Barta's bound for the Heisenberg model on an 18-site fragment of the honeycomb lattice

For 18 spins 1/2, H = Σ Sᵢ·Sⱼ over 21 bonds: 1–2, 2–3, 2–5, 3–6, 4–5, 4–7, 5–8, 6–9, 7–10, 8–9, 8–11, 9–12, 10–11, 10–13, 11–14, 12–15, 13–16, 14–15, 14–17, 16–17, 17–18. Bound the lowest energy E with total Sᶻ = 0, and the step from E to the lowest energy with Sᶻ = 1.

Bounds are rounded outwards (lower ones down, upper ones up) unless marked “about”. Errors and the step's range come from the printed bounds.

Rotating the sublattice {1,3,5,7,9,11,13,15,17} by π about z (Marshall) makes every exchange element −1/2, so E ≥ min Hψ/ψ for any ψ > 0 on the 48,620 configurations with 9 spins down. By Lieb–Mattis the ground state has spin (9 − 9)/2 = 0, so E is its energy. If a counts antiparallel bonds, ψ = 1 has Hψ/ψ = 5.25 − a. As a is at most 21 and averages 21×2×9×9/(18×17) = 189/17, −15.75 ≤ E ≤ −5.867.

Take ψ = tᵃ with t = 1.37. Exchanging an antiparallel bond's spins adds −½t^(the change in a) to the diagonal energy. The worst configuration at each a:
a | configurations | down spins of the worst | Hψ/ψ
21 | 2 | {1,3,5,7,9,11,13,15,17} | −5.25 − ½(6t⁻² + 8t⁻³ + 7t⁻⁴) ≥ −9.398
19 | 18 | {1,5,6,7,9,11,13,15,17} | −4.25 − ½(t² + 1 + t⁻¹ + 6t⁻² + 5t⁻³ + 5t⁻⁴) ≥ −9.334
18 | 64 | {1,3,5,7,9,11,13,14,17} | −3.75 − ½(t³ + 1 + 2t⁻¹ + 6t⁻² + 5t⁻³ + 3t⁻⁴) ≥ −9.263
17 | 288 | {1,3,5,7,8,9,13,15,17} | −3.25 − ½(t⁴ + 6t⁻¹ + 8t⁻² + 2t⁻³) ≥ −9.722
16 | 736 | {1,3,5,7,8,9,13,14,17} | −2.75 − ½(t² + 2t + 2 + 5t⁻¹ + 5t⁻² + t⁻³) ≥ −9.410
15 | 1956 | {2,4,5,6,10,12,13,14,17} | −2.25 − ½(t⁴ + 6 + 6t⁻¹ + 2t⁻²) ≥ −9.734
14 | 3912 | {1,5…9,13,14,17} | −1.75 − ½(t³ + 2t² + t + 4 + 4t⁻¹ + 2t⁻²) ≥ −9.591
13 | 6160 | {1,4,5,6,9,13,14,15,17} | −1.25 − ½(t⁴ + 2t² + t + 6 + 2t⁻¹ + t⁻²) ≥ −9.570
12 | 7952 | {1,4,6,7,9,12,13,14,17} | −0.75 − ½(t⁴ + t³ + 3t² + t + 2 + 3t⁻¹ + t⁻²) ≥ −9.659
11 | 8432 | {1,4,6,7,8,9,14,16,17} | −0.25 − ½(2t³ + 4t² + 2t + 3) ≥ −9.446
10 | 7400 | {1,4,6,8,9,11,14,16,17} | 0.25 − ½(t⁴ + 2t³ + 5t² + 1 + t⁻¹) ≥ −9.640
9 | 5748 | {1,6…11,14,17} | 0.75 − ½(t⁴ + 3t³ + 3t² + t + 1) ≥ −8.869
8 | 3576 | {2,3,5,8,10,11,13,14,15} | 1.25 − ½(2t⁴ + 2t³ + 4t²) ≥ −8.598
7 | 1604 | {1,2,3,6,7,10,11,14,15} | 1.75 − ½(3t⁴ + 2t³ + 2t²) ≥ −7.983
6 | 576 | {1,2,4,5,7,10,12,13,15} | 2.25 − ½(2t⁴ + 3t³ + t²) ≥ −6.069
5 | 166 | {1,2,5,8,9,11,12,14,15} | 2.75 − ½(2t⁴ + 3t³) ≥ −4.630
4 | 24 | {1…5,7,8,10,11} | 3.25 − ½(2t⁴ + t³ + t²) ≥ −2.497
3 | 6 | {1…9} | 3.75 − ½(t⁴ + 2t³) ≥ −0.583
So E ≥ −9.734. Raising t worsens the row a = 15, and lowering it a = 17. Numerically, those values of a hold 17% and 18% of the true state's weight.

For comparison, H is the sum of the stars of 1, 2 and 3 bonds around {1,3,5,7,9,11,13,15,17}, with the minima −(1 + 2)/4, −(2 + 2)/4 and −(3 + 2)/4, so E ≥ −0.75 − 4×1 − 4×1.25 = −9.75.

The eigenvector certifies −8.55133 ≤ E ≤ −8.55132. Barta's and Rayleigh's bounds, each optimized, with parameters counted after symmetry and errors relative to that upper end:
  tᵃ (1 parameter): −9.724 (14%) and −8.130 (4.9%)
  a factor per bond (11 parameters, 0.2 s): −9.328 (9.1%) and −8.290 (3.1%)
  + pairs at distance 2 (27 parameters, 0.5 s): −9.232 (8.0%) and −8.385 (1.9%)
  + all pairs (72 parameters, 9 s): −8.897 (4.0%) and −8.487 (0.75%)
Rayleigh's best t is about 1.565, and at its unrounded value Barta's bound is about −13.5.

With 8 spins down, such functions give [−8.706, −8.26]. So by them alone the singlet–triplet gap lies between −8.706 + 8.487 = −0.219 and −8.26 + 8.897 = 0.637, which doesn't even show its sign. That sector's eigenvector certifies [−8.30516, −8.30515], and the two eigenvectors narrow the difference to [0.24616, 0.24618].